The magnetization curve of the spin-½ Heisenberg chain of linked pentagons

Each cell n ∈ ℤ has spins aₙ, bₙ, cₙ, dₙ and fₙ of length ½ (ħ = 1), and

H = H₀ − h Sᶻ_total, with H₀ = Σₙ [aₙ·bₙ + bₙ·dₙ + dₙ·fₙ + aₙ·cₙ + cₙ·fₙ + fₙ·aₙ₊₁].

Bound M, the ground state's Sᶻ per cell, for h ≥ 0.

Bounds on energies, M and h are rounded outwards (lower ones down, upper ones up). Widths come from the printed bounds.

Let e(h) be the ground-state energy per cell. At h = 2, the translates of

K = 0.7 a₁·b₁ + 0.3 a₂·b₂ + b₁·d₁ + d₁·f₁ + a₁·c₁ + c₁·f₁ + f₁·a₂ − 1.1 aᶻ₁ − 0.9 aᶻ₂ − 1.7 bᶻ₁ − 0.3 bᶻ₂ − 2 cᶻ₁ − 2 dᶻ₁ − 2 fᶻ₁

add up to H. The lowest sectors of K begin at −3.587 for total Sᶻ = ½ (35 states), −3.8771 for 3/2 (21), −3.873 for 5/2 (7) and −3.5 for 7/2 (1). So e(2) ≥ −3.878.

Below, L ≤ e comes in the same way from clusters of up to eleven spins, with optimized weights. These are separate certificates, which are not printed, and L(2) = −3.8492 improves on the bound from K. A matrix-product state with ⟨H₀⟩ ≤ ε and magnetization m (both rounded safely) gives e ≤ U = ε − hm, rounded up. Reversing all spins shows that M ≥ 0 for h > 0. A ground state at h is a trial state at h′, so (h′ − h)M ≤ U(h) − L(h′), and the best h′ on each side gives the last column. A cluster certificate proves M = 2.5 for h > 2.468.

h | ε | m | U | L | proved M
0 | −2.2078 | 0 | −2.2078 | −2.25 | within ±0.25
0.2 | −2.1968 | 0.1072 | −2.2182 | −2.263 | 0 to 0.42
0.4 | −2.1469 | 0.268 | −2.2541 | −2.306 | 0.01 to 0.58
0.6 | −2.0398 | 0.5 | −2.3398 | −2.384 | 0.19 to 0.68
0.8 | −2.0398 | 0.5 | −2.4398 | −2.485 | 0.33 to 0.84
1 | −1.7713 | 0.7922 | −2.5635 | −2.609 | 0.44 to 1.06
1.2 | −1.5424 | 1 | −2.7424 | −2.775 | 0.66 to 1.25
1.4 | −1.2714 | 1.2048 | −2.9581 | −2.991 | 0.91 to 1.46
1.6 | −0.8457 | 1.5 | −3.2457 | −3.25 | 1.27 to 1.51
1.8 | −0.8457 | 1.5 | −3.5457 | −3.5482 | 1.478 to 1.518
2 | −0.8457 | 1.5 | −3.8457 | −3.8492 | 1.489 to 1.557
2.2 | −0.7121 | 1.5607 | −4.1456 | −4.157 | 1.49 to 1.92
2.4 | 0.5116 | 2.0959 | −4.5185 | −4.5285 | 1.80 to 2.41
2.6 | 1.5 | 2.5 | −5 | −5 | 2.5

The trial states stay at m ≈ 1/2 (1/5 of saturation) from h = 0.6 to 0.8, but with U − L up to 0.0452 there, M is held only loosely. The trial state at h = 0.6 has, averaged over n, ⟨aᶻₙ⟩ = 0.070, ⟨bᶻₙ⟩ = 0.091, ⟨cᶻₙ⟩ = 0.160, ⟨dᶻₙ⟩ = 0.158, ⟨fᶻₙ⟩ = 0.021, ⟨aₙ·bₙ⟩ = −0.360, ⟨bₙ·dₙ⟩ = −0.377, ⟨dₙ·fₙ⟩ = −0.320, ⟨aₙ·cₙ⟩ = −0.296, ⟨cₙ·fₙ⟩ = −0.369 and ⟨fₙ·aₙ₊₁⟩ = −0.317.

The trial energy −0.8457 − 1.5h exceeds L(1.6) by at most 0.0043 and L(2) by at most 0.0035, so 1.5 − 0.0043/(h − 1.6) ≤ M ≤ 1.5 + 0.0035/(2 − h) in between. For 1.7 ≤ h ≤ 1.9, this keeps M within 1.457 to 1.535, where 3/2 is 3/5 of saturation. The trial state at h = 1.6 has, averaged over n, ⟨aᶻₙ⟩ = 0.102, ⟨bᶻₙ⟩ = 0.435, ⟨cᶻₙ⟩ = 0.427, ⟨dᶻₙ⟩ = 0.435, ⟨fᶻₙ⟩ = 0.102, ⟨aₙ·bₙ⟩ = −0.136, ⟨bₙ·dₙ⟩ = 0.160, ⟨dₙ·fₙ⟩ = −0.136, ⟨aₙ·cₙ⟩ = −0.098, ⟨cₙ·fₙ⟩ = −0.098 and ⟨fₙ·aₙ₊₁⟩ = −0.540.

At h = 1.8, the rows 1.6 and 2 give (−3.25 + 3.5457)/0.2 ≤ M ≤ (−3.5457 + 3.8492)/0.2. That interval depends on the cluster (a run of sites in the order a₁, b₁, c₁, d₁, f₁, a₂, …) as follows. The row a₁…b₂ beats the −3.878 of K on the same cluster, because K has simple weights in place of the optimal ones.

best of up to three clusters of each length, by the sum of both L | L(1.6) | L(2) | M(1.8) | width, as a part of saturation | time
a₁…a₂ | −3.44901 | −3.899 | 0.48 to 1.77 | 52% | 0.08 s
a₁…b₂ | −3.331 | −3.875 | 1.07 to 1.65 | 23% | 0.1 s
a₁…c₂ | −3.268 | −3.861 | 1.38 to 1.58 | 8.0% | 0.1 s
c₁…a₃ | −3.267 | −3.859 | 1.39 to 1.57 | 7.2% | 0.3 s
a₁…f₂ | −3.2521 | −3.8541 | 1.468 to 1.542 | 3.0% | 0.4 s
first table (up to 11 spins) | −3.25 | −3.8492 | 1.478 to 1.518 | 1.6% | 1 s

The rounded table can't prove an exactly flat plateau, but it limits how wide one can be. A state of magnetization M has ⟨H₀⟩ ≥ L + hM for every row of the first table. To be a ground state it must lie at or below every trial energy, which is possible only between the fields listed here for chosen values of M.

M | ⟨H₀⟩ ≥ | lowest h | highest h
1/2 | −2.084 | (−2.084 + 2.1968)/(0.5 − 0.1072) ≥ 0.28 | (−1.7713 + 2.084)/(0.7922 − 0.5) ≤ 1.08
3/2 | −0.8482 | (−0.8482 + 1.2714)/(1.5 − 1.2048) ≥ 1.43 | (−0.7121 + 0.8482)/(1.5607 − 1.5) ≤ 2.25